The best order of 7 unequal line charges on a ring

7 classical particles move on a circle of radius 1: 1 of kind A (charge q = 1), 2 of kind B (charge q = 2), 1 of kind C (charge q = 3), 2 of kind D (charge q = 4) and 1 of kind E (charge q = 9). A pair at chord distance r adds −qq′ ln r. Find the order in the ground state, and enclose its energy E₀.

Bounds, including the cost of other orders, are rounded outwards (lower ones down, upper ones up), and the closest rival's energy down and its slack up. Percentages come from the printed bounds.

Clusters first. Each pair is best off diametrically opposite, which gives AB 2 × (−1.3863), AC 1 × (−2.0794), AD 2 × (−2.7726), AE 1 × (−6.2383), BB 1 × (−2.7726), BC 2 × (−4.1589), BD 4 × (−5.5452), BE 2 × (−12.4766), CD 2 × (−8.3178), CE 1 × (−18.715), DD 1 × (−11.0904), DE 2 × (−24.9533). So E₀ ≥ −171.21. The sum of a triple's three such pair energies has the minimum (certified as below) ABB −4.499 (×1), ABC −6.301 (×2), ABD −8.163 (×4), ABE −17.882 (×2), ACD −11.170 (×2), ACE −24.071 (×1), ADD −14.266 (×1), ADE −30.378 (×2), BBC −8.859 (×1), BBD −11.229 (×2), BBE −23.796 (×1), BCD −14.535 (×4), BCE −30.016 (×2), BDD −17.995 (×2), BDE −36.441 (×4), CDD −22.065 (×1), CDE −42.941 (×2), DDE −49.763 (×1). Each pair lies in 5 triples, and dividing the total by 5 gives E₀ ≥ −143.94. The 35 clusters of 4, divided by 10, give −125.79. The 21 clusters of 5, divided by 10, give −112.47.

In a fixed cyclic order a pair's angle θ stays between 0 and 2π, and with r = 2 sin(θ/2) its energy has a second derivative of at least (1/4)qq′. Under shifts δ with Σqδ = 0, the pairs' Taylor terms ½ × (1/4)qq′(δ − δ′)² add up to (25/8)Σqδ², as Σq = 25. So trial angles with net torques G (per radian) bound their whole order by E ≥ E_trial − Σ (2/25)G²/q. Take ABDDCBE at 0, 27.3, 72.8, 131.2, 183.4, 224, 296.6 degrees. For each later particle, a row gives the distance, the pair energy and the torque on that particle, each calculated from the angles.
A₁ | 0.472, 1.5016355, 4.1178 | 1.1868, −0.6851697, 2.7127 | 1.8214, −2.39835, 0.9072 | 1.9991, −2.0781208, −0.0445 | 1.8544, −1.2350876, −0.404 | 1.0509, −0.4471933, −7.2861
B₂ | 0.7734, 2.0554444, 9.5389 | 1.5749, −3.6337698, 3.1308 | 1.9567, −4.0274254, 0.6349 | 1.9788, −2.7299601, −0.2936 | 1.4228, −6.3476114, −8.8907
D₃ | 0.9757, 0.3932851, 14.3143 | 1.6443, −5.9676902, 4.1546 | 1.9372, −5.28981, 1.027 | 1.8557, −22.2568981, −7.236
D₄ | 0.8799, 1.5356596, 12.2475 | 1.4483, −2.9633651, 3.8091 | 1.9838, −24.6603094, 2.3059
C₅ | 0.6939, 2.1928127, 8.1101 | 1.6697, −13.8413181, 8.9016
B₆ | 1.184, −3.0405744, 12.252
particle | G | slack
A₁ | −0.0031 | 7.69×10⁻⁷
B₂ | −0.0025 | 2.50×10⁻⁷
D₃ | −0.0083 | 1.38×10⁻⁶
D₄ | −0.0102 | 2.08×10⁻⁶
C₅ | −0.0192 | 9.83×10⁻⁶
B₆ | −0.0034 | 4.62×10⁻⁷
E₇ | 0.0467 | 1.94×10⁻⁵
The rows' pair energies sum to −5.3422859 − 14.6833223 − 33.1211132 − 26.0880149 − 11.6485054 − 3.0405744. The minimum for ABDDCBE is therefore in [−93.923851, −93.923816].

trial for ABDDCBE | lower | upper | gap/(Σ_pairs qq′)
equal spacing | −101 | −90 | 4.5%
equilibrium rounded to 5° | −94.25 | −93.75 | 0.20%
equilibrium rounded to 1° | −93.9295 | −93.9198 | 0.0039%
equilibrium rounded to 0.1° | −93.923851 | −93.923816 | 1.4×10⁻⁵%
Here Σ_pairs qq′ = 247. Measured from the final upper bound, the cluster bounds leave 31%, 20%, 13% and 7.5%.

The closest rival, ABDCDBE, taken at 0, 27.3, 72.6, 124.5, 176.7, 223.6, 296.6, has the torques −0.0012, −0.03, −0.0217, 0.0257, 0.0038, −0.0356, 0.0589, so it can't go below its energy less its slack, −93.92247 − 0.00015 = −93.92262. Certifying all 90 orders (up to rotation and reflection) at their equilibria, in interval arithmetic, took 0.2 s. The table has the lowest 14 and the highest two.
rank | order | spacings, each to the nearest degree | E, at least
1 | ABDDCBE | 27, 45, 58, 52, 41, 73, 63 | −93.923838
2 | ABDCDBE | 27, 45, 52, 52, 47, 73, 63 | −93.92253
3 | ACDBDBE | 34, 52, 45, 45, 47, 73, 64 | −93.92152
4 | ACDDBBE | 34, 53, 58, 45, 34, 72, 64 | −93.91598
5 | ADBDCBE | 40, 45, 45, 52, 41, 73, 65 | −93.9103
6 | ADBEBCD | 38, 47, 73, 73, 41, 52, 37 | −93.9052
7 | ABCDDBE | 27, 39, 52, 59, 47, 73, 63 | −93.9032
8 | ACBDDBE | 33, 39, 45, 58, 47, 73, 64 | −93.9023
9 | ADCDBBE | 40, 52, 52, 45, 34, 72, 65 | −93.9012
10 | ABEBCDD | 27, 72, 73, 41, 52, 58, 37 | −93.8900
11 | ABEBDCD | 27, 72, 73, 47, 52, 52, 37 | −93.8879
12 | ADBCDBE | 40, 45, 39, 52, 47, 73, 65 | −93.8848
13 | ADCBDBE | 40, 52, 39, 45, 47, 73, 65 | −93.8826
14 | ADDBCBE | 40, 59, 45, 39, 40, 73, 65 | −93.8791
89 | ABBDEDC | 25, 32, 45, 88, 88, 52, 31 | −93.492
90 | ABCDEDB | 24, 38, 52, 88, 88, 45, 25 | −93.482
The first equilibrium's energy is at most −93.923837. So −93.923838 ≤ E₀ ≤ −93.923837, and the ground state is ABDDCBE. Any inequivalent order costs at least 0.0013 more, about 0.00053% of Σ_pairs qq′.